Local-energy lower bounds in the S sector of charges −1, −1, +4 with masses 3, 1, 3

Particles 1, 2 and 3 have charges −1, −1, +4 and masses 3, 1, 3, and move in continuous space. With ħ = 1,
H = p₁²/6 + p₂²/2 + p₃²/6 − 4/r₁ − 4/r₂ + 1/r₁₂,
where r₁ and r₂ are measured from particle 3 and p₃ = −p₁ − p₂.
The S sector has L = 0 and even parity. Its continuum starts at E∞ = −12, the 1s energy of the pair (1, 3), whose reduced mass is 1.5. Bound the bottom E₁ of its spectrum from below without knowing any higher level, with gaps relative to the binding energy B = E∞ − E₁.

Bounds and the final range are rounded outwards (lower ends down, upper ends up). Gaps come from the printed numbers.

Barta's inequality. Take φ = exp(−S), which needn't be normalizable. Writing ψ = φf gives ⟨H⟩ = ∫ |φ|² Σᵢ|∇ᵢf|²/(2mᵢ) + ⟨Hφ/φ⟩, so E₁ is at least the infimum of the local energy Hφ/φ = V + Σᵢ(ΔᵢS − |∇ᵢS|²)/(2mᵢ). The poles of the potential V cancel if S's slope in each distance is exactly that pair's reduced mass times its attraction, here 1.5 × 4, 0.75 × 4 and −0.75 × 1. That gives S₀ = 6r₁ + 3r₂ − 0.75r₁₂ and, with θᵢ the angle at particle i,
Hφ/φ = −18.375 + 1.5 cos θ₁ + 2.25 cos θ₂ − 6 cos θ₃.
This is least on a straight line, since a stationary triangle would need all three cosines' coefficients to share a strict sign. With particle 1, 2 or 3 in the middle it is −23.625, −25.125 or −8.625, so E₁ ≥ −25.125. Dropping the repulsion and p₃² gives −32, which is worse. From above, 126 Hylleraas terms give E₁ ≤ −15.9404, which sets the scale B ≈ 3.940.

Cubic corrections. Take S = S₀ + P/(ℓ² + r₁² + r₂²) with ℓ = 0.8, where the cubic P leaves those slopes unchanged wherever two particles meet. Hφ/φ is concave in P, so the best P solves a convex problem. Its terms were dropped one at a time, always the one least missed on a sample of triangles. The table admits them in the reverse order, and gives the best bound so far:
term added | E₁ ≥ | gap/B
r₁₂² | −25.125 | 2.3
r₁³ | −24.65 | 2.2
r₂³ | −20.56 | 1.2
r₂(r₁² − r₁₂²) | −19.5 | 0.90
r₁(r₂² − r₁₂²) | −19.47 | 0.90
[r₁r₂(r₁ + r₂ − r₁₂) + r₁₂(r₁² + r₂²)/2] | −19.43 | 0.89
r₁₂³ | −18.47 | 0.64
r₁² | −18.22 | 0.58
r₁₂(r₁² − r₂²) | −18.16 | 0.56
r₂² | −18.12 | 0.55
With all the terms, ℓ = 0.09 gives −19.8, ℓ = 0.4 gives −18.41 and ℓ = 2 gives −19.17.

Certificates. Clearing denominators turns Hφ/φ − E into a polynomial of degree 11, and its Bernstein coefficients are checked to be nonnegative on boxes of size and shape that cover all triangles, however large. With P's coefficients rounded, which can cost a little,
P = 1.2r₁₂² − 2.2r₁³ − 1.8r₂³ proves E₁ ≥ −20.8;
P = 1.1r₁₂² − 1.4r₁³ − 0.78r₂³ − 0.59r₂(r₁² − r₁₂²) proves E₁ ≥ −19.65;
P = 0.338r₁² + 1.18r₁₂² − 2.32r₁³ − 1.51r₂³ − 0.821r₁₂³ − 0.933r₁(r₂² − r₁₂²) − 1.23r₂(r₁² − r₁₂²) + 1.39[r₁r₂(r₁ + r₂ − r₁₂) + r₁₂(r₁² + r₂²)/2] proves E₁ ≥ −18.23. On a few triangles, the local energy of S₀ compares as follows with that for the last P, whose three parts use the unrounded slopes:
r₁, r₂, r₁₂ | Hφ/φ for S₀ | S's three slopes | V | terms linear in S | quadratic term | Hφ/φ
0.3, 0.6, 0.6 | −17.5 | 5.72, 1.95, 0.914 | −18.333 | 17.552 | −16.904 | −17.685
0.3, 0.6, 0.9 | −8.6 | 5.69, 1.98, 1.11 | −18.9 | 16.0 | −14.8 | −17.7
0.3, 1.5, 1.2 | −23.6 | 6.05, 1.08, 1.06 | −15.2 | 15.5 | −14.9 | −14.6
0.6, 0.3, 0.3 | −25.1 | 4.55, 2.91, 0.265 | −16.67 | 19.55 | −16.65 | −13.77
0.9, 1.2, 1.5 | −15.7 | 4.71, 1.75, 0.983 | −7.1 | 4.7 | −12.4 | −14.8
1.2, 1.5, 0.3 | −23.6 | 5.09, 2.20, −0.212 | −2.7 | 4.1 | −15.5 | −14.1
1.5, 0.6, 1.2 | −21.6 | 3.33, 3.27, 0.782 | −8.5 | 9.5 | −13.6 | −12.6
1.8, 2.4, 3 | −15.7 | 4.68, 1.98, 0.594 | −3.6 | 2.2 | −11.6 | −13.0

What holds the cubic bound down at ℓ = 0.8. The dual optimum (uncertified) is a distribution over the triangles where Hφ/φ is least. Each row merges nearby triangles and shows the heaviest:
weight | r₁, r₂, r₁₂
49% | 0.339, 0.559, 0.747
28% | 0.062, 0.382, 0.320 (flat)
11% | 0.290, ≈ 0, 0.290 (flat)
7% | infinitely large, as 1.00 : 0.60 : 0.40 (flat)
2% | infinitely large, as 1.00 : 0.74 : 0.26 (flat)
1% | infinitely large, as 1.00 : 0.47 : 0.53 (flat)
2% | all others

Higher degrees. Take S = S₀ + P/(ℓ² + r₁² + r₂²)ⁿ, with P of degree 2n + 1 and ℓ from a coarse scan:
n | coefficients | ℓ | E₁ ≥ | gap/B | seconds
1 | 10 | 0.8 | −18.12 | 0.55 | 1
2 | 40 | 0.4 | −16.224 | 0.072 | 6
3 | 98 | 0.4 | −15.9892 | 0.012 | 30
So −15.9892 ≤ E₁ ≤ −15.9404. The binding energy lies between 3.9404 and 3.9892.